Shooting with a truncated series for a quadratic-plus-sextic potential in three dimensions

(a) A particle in three dimensions has H = −∇² + V with V = r⁶/2 + r² (ħ²/2m = 1). E₀ is its lowest energy with angular momentum ℓ = 1. Enclose E₀ with a few terms of a Taylor series.
(b) As in (a), with V = 2r⁶ + r².

Bounds are rounded outwards (lower ones down, upper ones up). Gaps and percentages come from the rounded numbers as printed.

(a) Writing ψ = rYf(r), with Y a spherical harmonic, makes f a radial function in 5 dimensions, with ∇²f = f″ + 4f′/r and weight r⁴.

Solve (H − E)Pφ = 0 by a series P = Σcₙrⁿ with c₀ = 1, and cut it off, leaving (H − E)Pφ = Rφ. If P > 0 and R ≥ 0, Barta's inequality gives E₀ ≥ E. If R ≤ 0 up to a first zero of P, then Pφ cut off there is a trial state, and E₀ ≤ E.

With E = 23/3 and φ = e^(−3r²/2), n(n + 3)cₙ = (6n − 14/3)cₙ₋₂ − 8cₙ₋₄ + (1/2)cₙ₋₈. So c₂ = (22/3)/10 = 11/15 and c₄ = (638/45 − 8)/28 = 139/630. Stopping there,
  P = 139r⁴/630 + 11r²/15 + 1 > 0
  R = 139r¹⁰/1260 + 11r⁸/30 − 797r⁶/630 + 989r⁴/945 = (139/1260)r⁶(r² − 1)² + (37/63)r⁴(r² − 4/3)² + 103r⁶/540 + r⁴/405 ≥ 0
so E₀ ≥ 23/3 > 7.66.

With E = 35/4 and φ = e^(−5r²/4), n(n + 3)cₙ = (5n − 25/4)cₙ₋₂ − (21/4)cₙ₋₄ + (1/2)cₙ₋₈. So c₂ = (15/4)/10 = 3/8, c₄ = (165/32 − 21/4)/28 = −3/896 and c₆ = (−285/3584 − 63/32)/54 = −2447/64512. Stopping there,
  P(3) = 1 + 27/8 − 243/896 − 198207/7168 < 0
  −R = 2447r¹²/129024 + 3r¹⁰/1792 − 4751r⁸/12288 + 21865r⁶/28672 = (2447/129024)r⁸(r² − 3)² + (2483/21504)r⁶(r² − 5/2)² + 1721r⁸/86016 + 55r⁶/1344 ≥ 0 up to r = 3
so E₀ ≤ 35/4 = 8.75.

With E = 17/2 and φ = e^(−3r²/2), n(n + 3)cₙ = (6n − 11/2)cₙ₋₂ − 8cₙ₋₄ + (1/2)cₙ₋₈. So c₂ = (13/2)/10 = 13/20, c₄ = (481/40 − 8)/28 = 23/160, c₆ = (1403/320 − 26/5)/54 = −29/1920 and c₈ = (−493/768 − 23/20 + 1/2)/88 = −451/30720. Stopping there,
  P(3) = 1 + 117/20 + 1863/160 − 7047/640 − 986337/10240 < 0
  −R = 451r¹⁴/61440 + 29r¹²/3840 − 727r¹⁰/3840 + 21767r⁸/61440 = (451/61440)r¹⁰(r² − 3)² + (317/6144)r⁸(r² − 5/2)² + 53r¹⁰/20480 + 1303r⁸/40960 ≥ 0 up to r = 3
so E₀ ≤ 17/2 = 8.5.

So 7.66 ≤ E₀ ≤ 8.50, a gap of 10% of the height above the bottom of the well. Numerically (uncertified) E₀ ≈ 8.285. On the same scale the lower bound misses it by 7.5%, and the upper bounds 8.75 and 8.50 by 5.6% and 2.6%.

(b) With E = 10 and φ = e^(−2r²), n(n + 3)cₙ = (8n − 6)cₙ₋₂ − 15cₙ₋₄ + 2cₙ₋₈. So c₂ = 10/10 = 1 and c₄ = (26 − 15)/28 = 11/28. Stopping there,
  P = 11r⁴/28 + r² + 1 > 0
  R = 11r¹⁰/14 + 2r⁸ − 109r⁶/28 + 3r⁴/2 = r⁴(r² − 2/3)²(11r²/14 + 3691/1344) + (135/448)r⁴(r² − 26/27)² ≥ 0
so E₀ ≥ 10.

With E = 12 and φ = e^(−5r²/4), n(n + 3)cₙ = (5n − 19/2)cₙ₋₂ − (21/4)cₙ₋₄ + 2cₙ₋₈. So c₂ = (1/2)/10 = 1/20 and c₄ = (21/40 − 21/4)/28 = −27/160. Stopping there,
  P(2) = 1 + 1/5 − 27/10 < 0
  −R = 27r¹⁰/80 − r⁸/10 − 1847r⁶/640 + 1191r⁴/320 = (27/80)r⁶(r² − 2)² + (5/4)r⁴(r² − 17/10)² + 9r⁶/640 + 7r⁴/64 ≥ 0 up to r = 2
so E₀ ≤ 12.

So 10.00 ≤ E₀ ≤ 12.00, a gap of 18% of the height above the bottom of the well. Numerically (uncertified) E₀ ≈ 10.905. On the same scale the lower bound misses it by 8.3%, and the upper by 10%.